Weighted cluster bounds for the periodic Anderson model on the square lattice at n = 4/3

Spin-½ electrons move on an infinite two-dimensional lattice. Each site i also has a second orbital, labelled i′. The bond vectors, in the lattice basis, are (1,0), (0,1). Each site has four bonds.

  H = −Σ_bonds t T_ij + Σ_sites [U₂ d_i′ + ε′ n_i′ − v T_ii′],

with T_ij = Σ_σ (c†_iσ c_jσ + h.c.), n_i = n_i↑ + n_i↓ and d_i = n_i↑ n_i↓. Here t = 1, U₂ = 4, ε′ = −2 and v = 1. There are n = 4/3 electrons per site, and e is the ground-state energy per site. How well do clusters of 2 to 4 sites, and stars, bound e from below?

Bounds are rounded outwards (lower ones down, upper ones up), and levels are rounded down unless marked “about”. Unless stated otherwise, gaps and percentages come from the printed numbers.

Single bonds. Sharing each site's terms equally among its bonds writes H as a sum of two-site operators h.
  2 per cell: h = −T_12 − 0.25(T_11′ + T_22′) + (d_1′ + d_2′) − 0.5(n_1′ + n_2′). With N = 0 to 8 electrons the lowest levels are 0, −0.75 − 0.25√2 ≥ −1.1036, −2.2014, −2.7120, −3.0945, −2.7120, −2.2014, −0.75 − 0.25√2 ≥ −1.1036 and 0.
A bond holds N = 8/3 on average, and the cheapest mixture has N = 2 and 3, with weights 1/3 and 2/3, so e ≥ 2 × [1/3 × (−2.2014) + 2/3 × (−2.712)] = −5.0836.

Stars. Give each site its own terms, with μ = −1.6, and half of each of its bonds. Its neighbours then enter through a single orbital 2, with hopping ½√(Σt²).
  Σt² = 4 × 1², so h = −T_12 − T_11′ + 4 d_1′ − 0.4 n_1′ + 1.6 n_1, with lowest levels 0, −1.0142, −1.7224, −1.7228, −0.4066, 2.3467 and 6.4 for N = 0 to 6.
So e ≥ −1.7228 − 1.6 × 4/3 ≥ −3.8562.

Upper bounds come from trial states. Uncorrelated sites, filled at random so as to minimize just the on-site terms, have energy about −2.6882. A Hartree–Fock state (local spins up to 0.37 per orbital, a net spin of 0.36 per site) gives e ≤ −3.4809. Separate strips holding 4/5 of the bonds, in matrix-product states of bond dimension 50, give e ≤ −3.3600. A gap is the distance from a lower bound to −3.4809, relative to the energy −2.6882 + 3.4809 = 0.7927 gained over the uncorrelated sites.

Anderson's clusters. Averaging a ground state over the lattice's symmetries keeps its energy and gives equivalent terms equal means. So if a cluster operator h has the same total coefficient, for each type of term, as one cell of H − μ Σ (n_i + n_i′), then e − (4/3)μ = ⟨h⟩, which is at least the lowest level λ of h over all sectors of particle number and Sᶻ. Each bound has its own best μ, and a cluster's means refer to a mixture of the lowest states of h with the right density. The table gives the lower bound on e when each total is shared equally, and when the shares are optimized. Sites are named by position, so 10 is the site at (1,0).
row | sites | shape | bonds | largest sector | equal weights | optimized | gap | seconds
(a) | 00 01 10 | path | 2 | 400 | −4.5586 | −4.4185 | 118% | 0.4
(b) | 00 01 10 11 | 4-ring | 4 | 4900 | −4.0639 | −4.0639 | 74% | 2
(c) | 00 01 02 11 | star | 3 | 4900 | −4.3361 | −4.0661 | 74% | 9
No row reaches the star bound.

Number the sites as listed, from 1. Row (a) has bonds 12 13. In its certificate, at μ = −1.92, h is the sum over rows of the coefficient times the average of the operators.
operators | equal share | mean at equal shares (uncertified) | optimized coefficient, rounded
T_ii′, total −1:
  T_11′ | 1/3 | 0.73 | −0.72
  T_22′, T_33′ | 2/3 | 0.69 | −0.28
d_i′, total 4:
  d_1′ | 1/3 | 0.01 | 3.96
  d_2′, d_3′ | 2/3 | 0.004 | 0.04
n_i′, total −0.08:
  n_1′ | 1/3 | 0.54 | −0.19
  n_2′, n_3′ | 2/3 | 0.73 | 0.11
n_i, total 1.92:
  n_1 | 1/3 | 0.93 | 1.33
  n_2, n_3 | 2/3 | 0.53 | 0.59
The terms that leave no choice add −2(T_12 + T_13)/2.
With 0, 1, 2, … electrons the lowest levels are about 0.00, −0.96, −1.847, −1.857, −1.860, −1.857, −1.80, −1.64, −1.27, −0.91, 0.98, 3.67, 7.68. The proved minimum gives e ≥ −1.8600 − 1.92 × 4/3 = −4.4200. A separate certificate, not shown, has less rounded coefficients, and its own minimum over all particle numbers gives −4.4185. Equal weights let ⟨n_1⟩ exceed ⟨n_2⟩ by 0.40, and the optimum brings both to about 0.66.

Reweighting (a) gains 0.1401, or 13% of its gap at equal weights. By the unrounded bounds of separate runs, reweighting only n_i′ with n_i gives 66% of that gain, only T_ii′ gives under 1% and only d_i′ gives under 1%. Reweighting all but n_i′ with n_i gives under 1%, all but T_ii′ gives 66% and all but d_i′ gives 85%.

The gap 0.9376 of (a) splits among the terms of H by the difference of their uncertified means:
term | coefficient per site | mean in the bound | in the best trial state | part of the gap
T_ii′ | −1 | 0.75803 | 0.82861 | −0.0706
T_ij | −2 | 1.17049 | 0.57227 | 1.1964
d_i′ | 4 | 0.00703 | 0.01753 | 0.0420
n_i′ | −2 | 0.67380 | 0.78897 | −0.2303
These approximate parts add up to 0.9375.

Result: −3.8562 ≤ e ≤ −3.4809, a gap of 47%. The lower bound comes from the stars, as worked above.